One electron on the bare nuclei of C₄H₇Cl (SMILES ClC1CCC1)

The 12 nuclei of C₄H₇Cl are fixed by this idealized Z-matrix, in bohr and degrees:
Cl1
C2 Cl1 3.37
C3 C2 2.93 Cl1 118.8
C4 C3 2.92 C2 87 Cl1 −147
C5 C4 2.92 C3 87 C2 26
H6 C2 2.07 Cl1 107.2 C3 128
H7 C3 2.07 C2 114.5 Cl1 −33
H8 C3 2.07 C2 115.9 Cl1 95
H9 C4 2.06 C3 115.9 C2 144
H10 C4 2.07 C3 113.8 C2 −89
H11 C5 2.07 C2 114.5 Cl1 33
H12 C5 2.07 C2 115.9 Cl1 −95
One nonrelativistic electron in ℝ³ has H = −½Δ − Σ Zᵢ/rᵢ in atomic units. We enclose the deepest levels of this ion, C₄H₇Cl⁴⁷⁺.

Bounds are rounded outwards (lower ones down, upper ones up). Percentages come from the printed numbers.

Near a nucleus Z, the other 11 attract by Φ + U₁ + U₂ + …, where the multipole Uₗ has the angular mean square (Mₗrˡ)²/(2l+1), so M₁ is the field. Its 1s level should be near e = −Z²/2 − Φ. Distances are shown rounded, but all sums use them unrounded.
Cl1: Φ = 6/3.37 + 6/5.43 + 6/7.14 + 6/5.42 + 1/4.45 + 1/5.68 + 1/6.55 + 1/8.66 + 1/8.35 + 1/5.66 + 1/6.54 ≈ 5.951, so e ≈ −150.451. The fields, 0.53 from C2, 0.20 from C5, 0.20 from C3, 0.12 from C4 and 7 more, combine to M₁ = 1.17; M₂ = 0.241 and M₃ = 0.055.

Cutting space into disjoint balls and their exterior, with Neumann conditions, lowers every level. For a nucleus alone in a ball of radius d, the slopes of hydrogen's regular s and p solutions at Zd give floors, in units of Z²: Cl (d = 0.9) has its first two levels above −0.501×289 and −0.126×289; C (d = 0.7) has no level under −0.522×36; H (d = 0.6) has no level under −2.557. In Cl1's ball the others attract by at most Σ Z/(distance − 0.9) ≈ 6/2.47 + 6/4.53 + 6/6.24 + 6/4.52 + 1/3.55 + 1/4.78 + 1/5.65 + 1/7.76 + 1/7.45 + 1/4.76 + 1/5.64, which rounds up to 7.4. The exterior's potential is harmonic, so it is lowest on some ball's surface. For each ball, here are that attraction, the floors under its first two levels, and the floor under the potential on its surface.
ball | others | first | second | surface
Cl1 | 7.4 | −152.2 | −43.9 | −26.3
C2 | 15.9 | −34.7 | – | −24.5
C3, C5 | 13.6 | −32.4 | – | −22.2
C4 | 12.7 | −31.5 | – | −21.3
H6 (the worst H) | 14.5 | −17.1 | – | −16.2
So at most one level lies under ρ = −43.9, set by Cl1's second level, and the ground energy is at least −152.2, against −1152 for the united atom. The balls tried give no ρ a full hartree above the 1s levels of C, so those aren't enclosed.

With that count, Temple's lower bound lies about σ²/(−43.9 − e) under the energy of a trial function with variance σ². A plain 1s has σ² ≈ M₁²/Z² + 9M₂²/2Z⁴ + 45M₃²/Z⁶. The factor 1 + Σ Uₗ(1/(lZ²) + r/((l+1)Z)), over l ≤ L, cancels those multipoles and gains about 9M₁²/4Z⁴ + 15M₂²/2Z⁶ + 525M₃²/8Z⁸.
Cl1: σ² ≈ 1.17²/289 + 0.241²/18560 + 0.055²/536390 ≈ 0.0047, and with every remainder bounded it is at most 0.0048, costing 0.0048/107 = 4.5×10⁻⁵. Polarizing gains 3.7×10⁻⁵ + 1.8×10⁻⁸ + 2.8×10⁻¹¹, and leaves σ² ≤ 3.4×10⁻⁶, 1.6×10⁻⁸, 9.7×10⁻⁹ for L = 1, 2, 3.

Temple's and Ritz's bounds take 90 ms of interval arithmetic. The table has the level's enclosure without polarization, its widths before rounding as L grows, and the best enclosure.
level | near | L=0 | widths at L=1, 2, 3 | best | width/Φ
1 | Cl1 | [−150.451455, −150.451409] | 3×10⁻⁸, 1×10⁻¹⁰, 9×10⁻¹¹ | [−150.451446532, −150.451446531] | 2×10⁻⁸%

To more digits Cl1's e is in [−150.4514100, −150.4514099], so level 1 lies between 3.65×10⁻⁵ and 3.67×10⁻⁵ below it. The balls' −152.2 was 1.2% too low.